Ground-state bootstrap of four planar rotors with gear-like coupling

The angles φⱼ have period 2π, and nⱼ = −i ∂/∂φⱼ has no cut-off. H = n₁² + n₂² + n₃² + 0.5n₄² + V, with
  V = −cos 2φ₁ − 2 cos(φ₁ + φ₃) − cos 2φ₃ − 2 cos(φ₃ + φ₄) − 2 cos(2φ₂ + φ₃).
Bound the ground energy E₀ on both sides.

Bounds are rounded outwards (lower ones down, upper ones up). Gaps and growth factors come from the printed numbers.

The ground state is invariant under φ₂ → φ₂ + π and (φ₁, φ₂, φ₃, φ₄) → (−φ₁, −φ₂, −φ₃, −φ₄). For an angle θ, write i[H, θ] = 2κm with [θ, m] = i, and V′ = i[m, V]. The stationarity of m sin tθ is the recursion 2κt⟨m cos tθ m⟩ = ⟨V′ sin tθ⟩ − ½κt³⟨cos tθ⟩. For instance, at t = 1:
  θ = 2φ₁: κ = 4, m = 0.5n₁, V′ = sin 2φ₁ + sin(φ₁ + φ₃)
    ⟨m cos θ m⟩ = (1 − 4⟨cos 2φ₁⟩ + ⟨cos(φ₁ − φ₃)⟩ − ⟨cos 4φ₁⟩ − ⟨cos(3φ₁ + φ₃)⟩)/16
  θ = φ₁ + φ₃: κ = 2, m = 0.5n₁ + 0.5n₃, V′ = sin 2φ₁ + 2 sin(φ₁ + φ₃) + sin 2φ₃ + sin(φ₃ + φ₄) + sin(2φ₂ + φ₃)
    ⟨m cos θ m⟩ = 0.25 − 0.25⟨cos(φ₁ + φ₃)⟩ + 0.125⟨cos(φ₁ − φ₄)⟩ + 0.25⟨cos(φ₁ − φ₃)⟩ + 0.125⟨cos(φ₁ − 2φ₂)⟩ − 0.125⟨cos(3φ₁ + φ₃)⟩ − 0.25⟨cos(2φ₁ + 2φ₃)⟩ − 0.125⟨cos(φ₁ + 3φ₃)⟩ − 0.125⟨cos(φ₁ + 2φ₃ + φ₄)⟩ − 0.125⟨cos(φ₁ + 2φ₂ + 2φ₃)⟩
  θ = 2φ₂ + φ₃: κ = 5, m = 0.4n₂ + 0.2n₃, V′ = 0.4 sin(φ₁ + φ₃) + 0.4 sin 2φ₃ + 0.4 sin(φ₃ + φ₄) + 2 sin(2φ₂ + φ₃)
    ⟨m cos θ m⟩ = 0.1 + 0.02⟨cos(φ₁ − 2φ₂)⟩ − 0.25⟨cos(2φ₂ + φ₃)⟩ + 0.02⟨cos(2φ₂ − φ₄)⟩ + 0.02⟨cos(2φ₂ − φ₃)⟩ − 0.02⟨cos(φ₁ + 2φ₂ + 2φ₃)⟩ − 0.02⟨cos(2φ₂ + 3φ₃)⟩ − 0.02⟨cos(2φ₂ + 2φ₃ + φ₄)⟩ − 0.1⟨cos(4φ₂ + 2φ₃)⟩

For a real periodic F, H is the local energy ε = (H exp F)/exp F plus a positive form in the operators ∂ⱼ − ∂ⱼF. Take
  F = 0.26 cos 2φ₁ + 0.29 cos(φ₁ + φ₃) + 0.17 cos 2φ₃ + 0.48 cos(φ₃ + φ₄) + 0.28 cos(2φ₂ + φ₃)
  ∂₁F = −0.52 sin 2φ₁ − 0.29 sin(φ₁ + φ₃)
  ∂₂F = −0.56 sin(2φ₂ + φ₃)
  ∂₃F = −0.29 sin(φ₁ + φ₃) − 0.34 sin 2φ₃ − 0.48 sin(φ₃ + φ₄) − 0.28 sin(2φ₂ + φ₃)
  ∂₄F = −0.48 sin(φ₃ + φ₄)
  ε = −0.6459 + 0.04 cos 2φ₁ − 1.42 cos(φ₁ + φ₃) − 0.1392 cos(φ₁ − φ₄) − 0.2494 cos(φ₁ − φ₃) − 0.32 cos 2φ₃ − 1.28 cos(φ₃ + φ₄) − 0.1632 cos(φ₃ − φ₄) − 0.0812 cos(φ₁ − 2φ₂) − 0.6 cos(2φ₂ + φ₃) − 0.1344 cos(2φ₂ − φ₄) − 0.0952 cos(2φ₂ − φ₃) + 0.1352 cos 4φ₁ + 0.1508 cos(3φ₁ + φ₃) + 0.0841 cos(2φ₁ + 2φ₃) + 0.0986 cos(φ₁ + 3φ₃) + 0.1392 cos(φ₁ + 2φ₃ + φ₄) + 0.0578 cos 4φ₃ + 0.1632 cos(3φ₃ + φ₄) + 0.1728 cos(2φ₃ + 2φ₄) + 0.0812 cos(φ₁ + 2φ₂ + 2φ₃) + 0.0952 cos(2φ₂ + 3φ₃) + 0.1344 cos(2φ₂ + 2φ₃ + φ₄) + 0.196 cos(4φ₂ + 2φ₃)
A sum of squares proves ε ≥ −4.2, so E₀ ≥ −4.2.

At level L, an operator O combines products of up to L of V's exponentials, and of up to L − 1 with one nⱼ. Every state has ⟨O†O⟩ ≥ 0, and the ground state is stationary and has ⟨O†[H, O]⟩ ≥ 0 too. The least and greatest ⟨H⟩ that they allow bound E₀, by exactly checked semidefinite duals. The gap is from the lower bound to the best trial energy, relative to the energy gained from V, −E₀ ≈ 2.63.

L | operators | lower, from ⟨O†O⟩ alone | lower | upper | gap | seconds
1 | 15 | −3.33 | −3.08 | none | 0.17 | 0.09
2 | 101 | −2.695 | −2.656 | 2.53 | 0.011 | 120

Trial states give E₀ ≤ −2.41 (a product state) and E₀ ≤ −2.627 (all |nⱼ| ≤ 6). With constraints left out at level 2:

restriction | lower | distance from the best trial energy grows by
only multiples of one term's angle | −2.684 | ×2.0
⟨O†[H, O]⟩ ≥ 0 only at level 1, stationarity kept | −2.687 | ×2.1
no new operator uses 2φ₂ + φ₃ | −2.74 | ×3.9

The constraints bound other means too. The last two columns are uncertified.

mean of | certified at level 2, with ⟨H⟩ ≤ the trial energy | an optimum of ⟨O†O⟩ ≥ 0 at level 1 | product state
cos(φ₁ + φ₃) | [0.678, 0.735] | 0.74 | 0.70
cos(2φ₂ + φ₃) | [0.334, 0.433] | 0.49 | 0.32

Second-order perturbation theory gives −2.983, which is provably too low. The harmonic approximation min V + ½Σω, with min V ≈ −8 and ω ≈ 1.17, 2.90, 3.62, 5.21, gives −1.55, which is provably too high.